The saturation field of a spin-½ Heisenberg strip with two sites, one pentagon and one hexagon per cell

Each cell n ∈ ℤ has spins aₙ and bₙ of length ½ (ħ = 1), and

H = H₀ − h Sᶻ_total, with H₀ = Σₙ [aₙ·bₙ + bₙ·aₙ₊₁ + aₙ·aₙ₊₂].

Bracket h_sat, the least h at which the polarized state is a ground state.

Upper bounds are rounded up.

The polarized state has ⟨H₀⟩ = 0.75 per cell. A magnon (one spin lowered by a step) of momentum k costs an eigenvalue of h + T, where the Hermitian matrix T has

T_aa = −2 + cos 2k, T_bb = −1, T_ab = 0.5 (1 + e^(−ik)).

With u = cos k, det(h + T) = h² + 2u²h − 4h − 2u² − 0.5u + 2.5. This is h(h − 2) at k = 0 and (h − 1)² at k = π. Over all k, the largest root in h occurs at k ≈ 0.482π. Below it a magnon lowers the energy, so h_sat ≥ h₁ ≈ 3.23045.

For each spin let ν = ½ − Sᶻ and β = S⁺. Then, summing the quadratic form over sites, H = const + β†(h + T)β + V, with

V = Σₙ [ν(aₙ)ν(bₙ) + ν(bₙ)ν(aₙ₊₁) + ν(aₙ)ν(aₙ₊₂)].

Every part is nonnegative at h₁, so h_sat = h₁ exactly.

For comparison, H is the sum of the translates of

K = (1/2) (a₁·b₁ + a₂·b₂ + b₁·a₂ + b₂·a₃) + a₁·a₃ − h[(1/3) (aᶻ₁ + aᶻ₂ + aᶻ₃) + (1/2) (bᶻ₁ + bᶻ₂)],

whose polarized state lies below all its states with 1, 2, 3 and 4 magnons beyond h ≈ 3.8802, 2.889, 1.619 and 0.803 respectively (no larger number needs more than the highest of these), so h_sat ≤ 3.881. Adding to K the best terms that cancel between translates gives 3.23046.

With coupling g on aₙ·aₙ₊₂, the cluster a₁…a₄ confirms each h₁ as h_sat to 0.00001:

g | h₁ | reached at
−1 | 2 | k = 0
0.25 | 2.0739 | k ≈ 0.346π
0.5 | 2.3916 | k ≈ 0.443π
1.5 | 4.1603 | k ≈ 0.492π
2 | 5.1222 | k ≈ 0.495π
3 | 7.0825 | k ≈ 0.498π